Sturmian bounds for H₆⁵⁺ as a piece of the face-centred cubic lattice

Nuclei 1–6, each of charge 1, are fixed at (0,0,0), (0,0,2), (0,1,1), (1,0,1), (1,1,0) and (1,1,2), in units of 4/√2. An electron in ℝ³, at distances r₁, …, r₆ from them, has H = −½Δ − 1/r₁ − … − 1/r₆ in atomic units. We enclose its ground energy E.

Bounds are rounded outwards (lower ones down, upper ones up), and the ratios Mv/v up for E's lower bound and down for its upper one. Gaps and percentages of −E come from the printed bounds.

The point group D₂h makes the sites within {1,2,5,6} and {3,4} equivalent. The table gives the distances Rᵢⱼ, the potential of the other charges Zⱼ, and ⟨H⟩ (rounded up) in each nucleus's own 1s orbital. Distances, overlaps and matrices are shown rounded, but used unrounded.
site | to 1 | to 2 | to 3 | to 4 | to 5 | to 6 | Σ Zⱼ/Rᵢⱼ | 1s energy
1 | 0 | 5.66 | 4 | 4 | 4 | 6.93 | 1.07 | −1.56
3 | 4 | 4 | 0 | 4 | 4 | 4 | 1.25 | −1.74
Site 3 gives E ≤ −1.74, and merging all 6 units of charge gives E ≥ −18.

In the inner product of −½Δ + k²/2, k/rᵢ = Σₙ Pᵢₙ/n, where Pᵢₙ projects on the n² Sturmians of shell n about site i (hydrogen orbitals, all with exponent k). So H ≥ −k²/2 exactly when K = Σ ZᵢPᵢₙ/n is at most k (Birman–Schwinger). Past shell N, replacing 1/n by 1/(N+1) raises K and gives a lower bound on E, while replacing it by 0 gives an upper bound. As Σₙ Pᵢₙ = 1, either leaves a finite matrix.

For N = 1, K ≤ 3 + ½Σ ZᵢPᵢ₁, and that sum's nonzero eigenvalues are those of Mᵢⱼ = S(Rᵢⱼ)Zⱼ, with the overlap S(R) = (1+kR)e^(−kR). For a positive v, the top one lies between the least and greatest (Mv)ᵢ/vᵢ (Collatz–Wielandt). At k = 3.55, S(4) = 1.0×10⁻⁵ and the rest are under 0.0005. With v = 1 the greatest ratio is 1.001. So K ≤ 3 + 1.001/2 ≤ 3.55, and E ≥ −6.30125.
For the upper bound, K ≥ Σ ZᵢPᵢ₁. At k = 1.18, S(4) = 0.051, S(5.66) = 0.0097 and S(6.93) = 0.0026. Here are M, with its columns summed over equivalent sites, and a v:
M | 1,2,5,6 | 3,4 | v | Mv/v
1 | 1.063 | 0.102 | 2 | 1.216
3 | 0.204 | 1.051 | 3 | 1.186
So K reaches 1.186 ≥ 1.18, and E ≤ −0.6962.

More shells, with k tuned, give these bounds in interval arithmetic. Only functions invariant under D₂h are needed, as the ground state is positive.
N | functions | tail 6/(N+1) | lower | upper | gap/(−E) | time
1 | 2 | 3 | −6.13 | −0.71 | 288% | 10 ms
2 | 7 | 2 | −3.56 | −0.95 | 139% | 10 ms
3 | 17 | 3/2 | −2.55 | −1.29 | 67% | 10 ms
4 | 33 | 6/5 | −2.10 | −1.57 | 28% | 10 ms
6 | 90 | 6/7 | −1.920 | −1.839 | 4.3% | 20 ms
8 | 190 | 2/3 | −1.897 | −1.864 | 1.8% | 40 ms
12 | 567 | 6/13 | −1.8871 | −1.8778 | 0.49% | 0.3 s
16 | 1260 | 6/17 | −1.8850 | −1.8808 | 0.22% | 1.8 s
18 | 1755 | 6/19 | −1.8846 | −1.8815 | 0.16% | 3.3 s
From N = 12 to 18 the gap falls like N^−2.7. The upper bound passes site 3's −1.74 by N = 6. An uncertified Ritz calculation in 294 Gaussians gives −1.8833.

A cut only misprices the weight beyond it. Here, uncertified, are the N = 18 trial state's weights ⟨Pᵢₙ⟩ in percent, the Gaussians' ⟨1/rᵢ⟩ = −∂E/∂Zᵢ, and the same derivative of the N = 2 lower bound.
site | n=1 | 2 | 3 | 4 | 5 | 6 | 7 | n>7 | ⟨1/rᵢ⟩ | at N=2
1 | 2.6 | 5.1 | 13.6 | 26.6 | 28.2 | 13.2 | 3.5 | 7.2 | 0.291 | 1.11
3 | 21.9 | 19.2 | 20.0 | 19.5 | 11.0 | 2.8 | 2.0 | 3.6 | 0.535 | 1.33
So ⟨−½Δ⟩ ≈ −1.883 + 4×0.291 + 2×0.535 ≈ 0.35. Cutting only some sites from 12 shells to 2 drops the lower bound from −1.888 to −3.003 for {1,2,5,6} (59% of −E) and −2.078 for {3,4} (10%).

Multiplying every length by t, at N = 12, with the nuclear repulsion U ≥ 3.392/t:
t | E | gap/(−E) | E + U at least
0.25 | [−5.5590, −5.5563] | 0.049% | 8.00
0.5 | [−3.3058, −3.3022] | 0.11% | 3.47
0.75 | [−2.3851, −2.3795] | 0.24% | 2.13
1 | [−1.8871, −1.8778] | 0.50% | 1.50
1.25 | [−1.582, −1.565] | 1.1% | 1.13
1.5 | [−1.385, −1.356] | 2.1% | 0.876
2 | [−1.165, −1.100] | 5.9% | 0.531